Cutting a C₁₄H₁₄ hydrocarbon with one hexagon into fragments: lower bounds in the Hubbard model

The molecule is C₁₄H₁₄, with the SMILES C=CC=CC=C1C=CC(C=C)=CC1=C. Its 14 carbons, numbered in that order, have one π orbital each, and the 14 bonds are 1–2–…–11, 12–13–14, 6–13 and 9–12. The Hamiltonian is H = −t Σ hᵢⱼ + U Σ nᵢ↑nᵢ↓, where hᵢⱼ = Σσ (c†ᵢσ cⱼσ + h.c.) hops along a bond. Here t = 1 and U = 12, so energies are in units of t.

We bound E₀, the lowest energy of this finite lattice model with 14 π electrons, using interacting pieces of at most six atoms.

Bounds are rounded outwards (lower ones down, upper ones up). Gaps and percentages come from the printed numbers.

From above, the best determinant found, which breaks spin symmetry with |n↑ − n↓| up to 0.99, gives −2.313 and a matrix-product state of bond dimension 200 gives E₀ ≤ −3.139, with a hopping energy of −6.12. For a lower bound, put xᵢ = nᵢ − 1 and qᵢ = xᵢ²/2. Since Σxᵢ = 0, the on-site terms equal 12Σqᵢ. If H is cut into pieces, E₀ is at least the sum of their lowest eigenvalues, each taken over all electron numbers N and spins S (Anderson's bound).

Start with the bonds. Each term is shared equally among those of the 14 pieces that contain it. Like pieces share a row.

piece | how many | N, S | energy ≥
−h₁₂ + 12q₁ + 6q₂ | 2 | 2, 0 | −0.4244290
−h₂₃ + 6(q₂ + q₃) | 4 | 2, 0 | −0.6055513
−h₅₆ + 6q₅ + 4q₆ | 6 | 2, 0 | −0.7015622
−h₆,₁₃ + 4(q₆ + q₁₃) | 1 | 2, 0 | −0.8284272
−h₁₃,₁₄ + 4q₁₃ + 12q₁₄ | 1 | 2, 0 | −0.4721360

So E₀ ≥ −2×0.4244290 − 4×0.6055513 − 6×0.7015622 − 0.8284272 − 0.4721360 = −8.7809996. The pieces' ground states disagree: ⟨q₁₃⟩ is 0.026 in {13, 14} but 0.073 in {6, 13} (the trial state has 0.024). Moving a little of a term to the piece where it contributes the higher energy raises the sum.

The next table tunes the shares, then adds a free-electron piece that spans the whole graph (its minimum is −Σ|one-electron levels|), and then lets overlapping pieces trade terms Sᵢ·Sⱼ, xᵢxⱼ and longer hops that cancel in the sum. A piece that lies inside a larger one is dropped. A linking piece is a bond that those rings miss, with its neighbours if that makes at most six.

pieces | how many | atoms in each | equal | tuned | free piece | trades | gap/hopping energy | seconds
bonds | 14 | 2 | −8.781 | −8.479 | −8.479 | −8.479 | 87% | 2.2
stars (an atom and its neighbours) | 11 | 3–4 | −4.859 | −3.666 | −3.666 | −3.613 | 7.7% | 6.0
connected triples | 17 | 3 | −5.354 | −4.212 | −4.212 | −4.152 | 17% | 10
hexagons with linking pieces | 7 | 4–6 | −4.426 | −3.417 | −3.417 | −3.343 | 3.3% | 19
connected sets of four | 23 | 4 | −5.070 | −3.533 | −3.533 | −3.423 | 4.6% | 36
bonds with all their neighbours | 11 | 4–6 | −4.653 | −3.399 | −3.399 | −3.334 | 3.2% | 23

For the bonds with all their neighbours, the three steps remove 83%, 0% and 4% of the equal shares' gap.

Here is a whole certificate on the bonds with all their neighbours, with the shares from the column “tuned” rounded. A piece's slack is its mean in the trial state less its bound.

piece | copies | N, S | energy ≥ | slack
−h₁₂ − 0.9h₂₃ − 0.34h₃₄ + 12q₁ + 12.02q₂ + 8.58q₃ − 0.12q₄ | 1 | 4, 0 | −0.562 | 0.016
−0.1h₂₃ − 0.32h₃₄ − 0.21h₄₅ − 0.02q₂ + 2.91q₃ + 4.61q₄ + 0.19q₅ | 1 | 4, 0 | −0.157 | 0.016
−0.34h₃₄ − 0.59h₄₅ − 0.26h₅₆ + 0.51q₃ + 7.35q₄ + 6.34q₅ − 0.07q₆ | 1 | 4, 0 | −0.304 | 0.033
−0.2h₄₅ − 0.37h₅₆ − 0.18h₆₇ − 0.15h₆,₁₃ + 0.16q₄ + 4.72q₅ + 3.97q₆ + 0.37q₇ − 0.01q₁₃ | 1 | 5, 1/2 | −0.211 | 0.030
−0.26h₅₆ − 0.53h₆₇ − 0.21h₆,₁₃ − 0.29h₇₈ + 0.59q₅ + 5.54q₆ + 6.71q₇ + 0.26q₈ − 0.02q₁₃ | 1 | 5, 1/2 | −0.306 | 0.036
−0.11h₅₆ − 0.1h₆₇ − 0.26h₆,₁₃ − 0.16h₁₂,₁₃ − 0.29h₁₃,₁₄ + 0.16q₅ + 2.53q₆ + 0.12q₇ − 0.03q₁₂ + 3.44q₁₃ + 3.63q₁₄ | 1 | 5, 1/2 or 7, 1/2 | −0.213 | 0.017
−0.19h₆₇ − 0.43h₇₈ − 0.21h₈₉ + 0.07q₆ + 4.67q₇ + 5.17q₈ + 0.09q₉ | 1 | 4, 0 | −0.210 | 0.023
−0.38h₆,₁₃ − 0.35h₉,₁₂ − 0.76h₁₂,₁₃ − 0.71h₁₃,₁₄ − 0.04q₆ + 0.15q₉ + 8.53q₁₂ + 8.61q₁₃ + 8.37q₁₄ | 1 | 5, 1/2 | −0.516 | 0.029
−0.28h₇₈ − 0.49h₈₉ − 0.18h₉,₁₀ − 0.23h₉,₁₂ + 0.13q₇ + 6.45q₈ + 4.76q₉ + 0.08q₁₀ + 0.55q₁₂ | 1 | 5, 1/2 | −0.284 | 0.033
−0.21h₈₉ − 0.74h₉,₁₀ − 0.24h₉,₁₂ − h₁₀,₁₁ − 0.03q₈ + 5.03q₉ + 11.83q₁₀ + 12q₁₁ + 0.69q₁₂ | 1 | 4, 0 or 6, 0 | −0.545 | 0.021
−0.09h₈₉ − 0.08(h₉,₁₀ + h₁₂,₁₃) − 0.18h₉,₁₂ + 0.15q₈ + 1.97q₉ + 0.09q₁₀ + 2.26q₁₂ − 0.02q₁₃ | 1 | 4, 1 or 6, 1 | −0.099 | 0.014

So E₀ ≥ −0.562 − 0.157 − 0.304 − 0.211 − 0.306 − 0.213 − 0.210 − 0.516 − 0.284 − 0.545 − 0.099 = −3.407. The slacks add up to 0.268, which is this certificate's gap, and 13% of that lies in the piece on {5, 6, 7, 8, 13}. The best entry in the table of all the cuts gives −3.334 ≤ E₀ ≤ −3.139.